Second-order bounds on the local spin of Se in NSe⁺

NSe⁺ has a bond of 1.58 Å, with z pointing from N to Se. Ĥ is the Coulomb Hamiltonian of 10 electrons (30 more are frozen) in 8 orbitals: 8σ² 9σ² 10σ² 4π⁴ of Hartree–Fock (RHF) in cc-pVTZ, and the 3 virtual combinations closest to the STO-3G space. Its rounded integrals define a finite-basis problem, not the continuum one. Energies are in Eh, with totals counted from E(RHF) = −2453.940 Eh. The Fock levels are 8σ −1.512 (60% on N), 9σ −1.079 (63% on Se), 10σ −0.835 (64% on N), 4π −0.776 (55% on Se), 5π −0.227 (55% on N) and 11σ 0.112 (61% on Se). Percentages are uncertified weights of orbitals on atoms and, below, of vectors in excitations i → a of the RHF determinant (only the largest are listed).

ψ is the lowest of 328 ¹A₁ states (in C₂v), and A is the local spin of Se, S² of the electrons in its valence atomic orbitals. Operators are projected on these states. Atomic orbitals are the valence STO-3G functions, projected on the active orbitals and Löwdin-orthogonalized. Enclose ⟨A⟩ in ψ with a width quadratic in the error of the trial states φ: Ritz vectors in the Hartree–Fock determinant's Krylov spaces. A sharp floor under the second level may be used. Bounds are rounded outwards. Widths are taken from the printed bounds; other table entries, intermediate steps and diagnostics use unrounded values.

As exceptions, shares of the width and ratios quoted in the text come from the printed numbers. The bound s on the sine of φ's angle to ψ is rounded up.

On the ¹A₁ states, verified factorizations give A₋ = 0 ≤ A ≤ A₊ = 3.75. The second ¹A₁ level (93% 4π → 5π), rounded down, is β = 0.101. A verified Cholesky factorization of Ĥ − β plus a rank-one term proves that only ψ lies below it (this step needs the whole matrix, and is not timed below). Let E and a be the means in φ, r = (Ĥ − E)φ, σ = ‖r‖ and f = (A − a)φ. By Temple and Eckart, the sine of φ's angle to ψ is at most s = σ/√(σ² + (β − E)²).

For x ⊥ φ, subtracting [Ĥ, |x⟩⟨φ| − |φ⟩⟨x|] from A leaves ⟨A⟩ unchanged since ψ is an eigenstate (the hypervirial theorem). In φ, the mean becomes a′ = a − 2⟨r, x⟩ and the spread ρ = ‖f − Kx‖, where K is Ĥ − E projected off φ. Splitting ψ along and across φ then puts ⟨A⟩ between a′ ∓ 2sρ + s²(A∓ − a′ ∓ 2σ‖x‖), and solving Kx ≈ f removes the term linear in s.

Krylov 8 has E = −0.1501 and σ = 0.009393, so s = 0.009393/√(0.009393² + 0.2511²) ≈ 0.0374. It has a = 1.53042, ‖f‖ = 1.182 and ⟨r, f⟩ = −0.00124. On f, K has mean 0.74675 and root mean square 0.91752, so the best multiple is x = (0.74675/0.91752²) f = 0.887 f, with ρ = 1.182×√(1 − (0.74675/0.91752)²) ≈ 0.687. With x minimizing ρ among m vectors f, Kf, …:
m | ms | ρ | ‖x‖ | a′ | 2sρ | lower | upper
0 | – | 1.18 | 0 | 1.53042 | 0.0883 | 1.43 | 1.63
1 | 2 | 0.687 | 1.05 | 1.53262 | 0.0513 | 1.47 | 1.59
2 | 7 | 0.381 | 1.83 | 1.53490 | 0.0285 | 1.504 | 1.567
4 | 12 | 0.110 | 2.38 | 1.53718 | 0.00825 | 1.526 | 1.549
8 | 17 | 0.00684 | 2.47 | 1.53831 | 0.000511 | 1.5355 | 1.5420
16 | 24 | 6.06×10⁻⁵ | 2.47 | 1.53833 | 4.53×10⁻⁶ | 1.5361 | 1.5415

At m = 16 the bounds are 1.53833 − 4.53×10⁻⁶ − 0.00140×(1.538 + 0.046) and 1.53833 + 4.53×10⁻⁶ + 0.00140×(2.212 + 0.046). The two terms in ρ are then 0.17% of the width, against 88% at m = 0. The last x is 73% 4π² → 5π², 9.9% 10σ 4π → 5π 11σ and 5.1% 8σ 4π → 5π 11σ, and its largest contributions to a′ − a are 0.0083 (4π² → 5π²) and −0.0014 (10σ 4π → 5π 11σ).

Diagonalization gives 1.538282, from which these errors are counted. Each row uses the first m within 15% of its best width, and the last column divides its width by 0.436, the distance from RHF's 1.102 to the uncertified true 1.538 (A₋ or A₊ marks a bound no better than that):
φ | dimension | σ | s | error of a | of the last a′ | width at m = 0 | m used | lower | upper | relative width
RHF | 1 | 0.462 | 0.977 | −0.44 | 0.21 | 3.8 | 0 | A₋ | A₊ | 8.6
Krylov 2 | 2 | 0.213 | 0.694 | −0.26 | 0.010 | 3.8 | 4 | 0.1 | 3.3 | 7.3
Krylov 4 | 4 | 0.0622 | 0.244 | −0.14 | −0.00034 | 1.4 | 8 | 1.42 | 1.70 | 0.64
Krylov 6 | 6 | 0.0248 | 0.0986 | −0.048 | 0.00028 | 0.51 | 8 | 1.520 | 1.563 | 0.099
Krylov 8 | 8 | 0.00939 | 0.0374 | −0.0079 | 4.5×10⁻⁵ | 0.20 | 16 | 1.5361 | 1.5415 | 0.012
Krylov 12 | 12 | 0.000584 | 0.00233 | 0.00011 | 2.1×10⁻⁷ | 0.012 | 16 | 1.538274 | 1.538295 | 4.8×10⁻⁵

For RHF the commutator gains less than 15%. From Krylov 2 to Krylov 12, s falls 300-fold, the plain width 320-fold and the corrected one 150000-fold. The RHF value, 1.10220399, is first excluded by Krylov 4, and Krylov 12 proves that correlation in this space raises ⟨A⟩ by 0.436070 to 0.436092.

Changing N–Se from 1.58 Å, with new orbitals, Krylov 12 gives:
N–Se | RHF | range | s | m | ρ | a′ | lower | upper
1.40 Å | 1.1 | [0, 3.75] | 0.00083 | 16 | 2.3×10⁻⁵ | 1.4255275 | 1.4255265 | 1.4255292
1.80 Å | 1.09 | [0, 3.75] | 0.0097 | 16 | 0.00021 | 1.73757 | 1.73740 | 1.73776
2.10 Å | 0.99 | [0, 3.75] | 0.063 | 16 | 0.0010 | 2.195 | 2.186 | 2.203
2.50 Å | 0.51 | [0, 3.75] | 0.43 | 16 | 0.0033 | 3.1 | 2.3 | 3.4

So ⟨A⟩ rises at each step from 1.40 Å to 2.50 Å.